A strict-correlation bound on the ground state of five electrons hopping on 9 sites of a body-centred cubic lattice

A finite lattice model has five spin-polarized electrons, at most one per site. With coordinates in units of 1/√3, the sites are A (1,1,0), B (2,0,1), C (0,2,1), D (2,2,1), E (4,4,1), F (1,1,2), G (3,1,2), H (3,3,2), J (2,2,3). The Coulomb pair energy 60/r is rounded to w = 60, 52, 37, 31, 30, 24, 23 at squared distances r² = 1, 4/3, 8/3, 11/3, 4, 19/3, 20/3. A trap 12r² around D gives the rounded site energies v = A 12, B 16, C 16, D 0, E 32, F 12, G 12, H 12, J 16. With n_i counting the particles on site i, the Hamiltonian is Ĥ = T + Σ v_i n_i + W, where W is the total repulsion and T hops with amplitude −t = −5 along the bonds AB, AC, AD, BF, BG, CF, DF, DG, DH, EH, FJ, GJ, HJ. E₀ is its lowest eigenvalue.

Bounds are rounded outwards (lower ones down, upper ones up). Gaps come from the printed numbers.

The pair energies are
   B  C  D  E  F  G  H  J
A 60 60 60 24 52 37 30 31
B    37 52 23 60 60 31 37
C       52 23 60 31 31 37
D          37 60 60 60 52
E             24 31 60 30
F                52 37 60
G                   52 60
H                      60

Upper bounds. Without hopping, the best configuration (list of occupied sites) is ACEGJ, with repulsion 60 + 24 + 37 + 31 + 23 + 31 + 37 + 31 + 30 + 60 = 364 and site energy 88, so E₀ ≤ 452. A trial vector from diagonalizing 126 states gives E₀ ≤ 441.31, with ⟨n⟩ = A 0.88, B 0.46, C 0.98, D 0.07, E 0.99, F 0.04, G 0.58, H 0.17, J 0.84 (rounding makes them total 5.01). Gaps are relative to the 10.69 that hopping gains.

Lower bounds. For any potential u, Ĥ = (T + Σ (v_i + u_i) n_i) + (W − Σ u_i n_i). The first part describes free fermions, and is at least the sum of its lowest filled levels, which are rounded down here. The second is classical, and is at least its minimum over the 126 configurations.
1. Take u = 0. The filled levels sum to −7.51 + 6.15 + 7.66 + 10.37 + 12.38 = 29.05. The classical minimum is 362, at ABCEJ. So E₀ ≥ 391.05 (gap 470%).
2. Take u = −v, which leaves bare hopping. The filled levels sum to −15.81 − 7.34 − 3.97 − 2.36 + 0.00 = −29.48. The classical minimum is 364 + 88 = 452, at ACEGJ. So E₀ ≥ 422.52 (gap 176%).
3. Take the mean field of the trial occupations, Σ_{j≠i} w_ij ⟨n_j⟩, rounded and shifted: u = (58, 78, 42, 144, 0, 136, 76, 106, 50). The filled levels sum to 31.70 + 55.78 + 64.10 + 70.49 + 86.21 = 308.28. The classical minimum is 480 − 506 = −26, at BCDFH. So E₀ ≥ 282.28 (gap 1488%).
4. Maximize over u, which is Kohn–Sham theory with the strictly correlated functional, and round: u = (45, 44, 34, 63, 0, 54, 46, 52, 37). The filled levels sum to 31.18 + 42.87 + 48.01 + 53.67 + 59.02 = 234.75. The classical minimum is 362 − 160 = 202, at ABCEJ (tied with ABCHJ, ACEGH, ACEGJ, AEFGH, BCDEJ, BCEFH and BCEHJ). So E₀ ≥ 436.75 (gap 43%).

Before u is rounded, mixtures of the free ground states and of the classical minima share one density, A 0.60, B 0.49, C 0.91, D 0.36, E 0.99, F 0.12, G 0.51, H 0.28, J 0.75 (uncertified; rounding makes them total 5.01). The determinant of the filled levels is itself a trial state, with energy at most 450.1. The gap of 4.56 has two sources: the trial vector lies 2.67 above step 4's sum of levels and 1.89 above its classical minimum. Eight of the vector's likeliest configurations are
configuration | repulsion W | Σu | W − Σu above its minimum | probability
ACEGJ | 364 | 162 | 0 | 0.416
ABCEJ | 362 | 160 | 0 | 0.293
ACEGH | 379 | 177 | 0 | 0.073
BCDEJ | 380 | 178 | 0 | 0.040
ABCEH | 379 | 175 | 2 | 0.035
BCEGJ | 369 | 161 | 6 | 0.027
BCEHJ | 369 | 167 | 0 | 0.015
BCEGH | 379 | 176 | 1 | 0.014

Changing the hopping, with u optimized anew and each gap relative to that hopping's gain:
t | E₀ ≥, with u = 0 | E₀ ≥, best u | E₀ ≤ | gap
1 | 408.2 | 450.810 | 451.250 | 59%
3 | 400.5 | 445.01 | 447.21 | 46%
5 | 391.0 | 436.75 | 441.31 | 43%
10 | 365.2 | 410.90 | 421.45 | 35%
30 | 253.1 | 298.54 | 317.81 | 14%
100 | −156.5 | −105.65 | −84.87 | 3.9%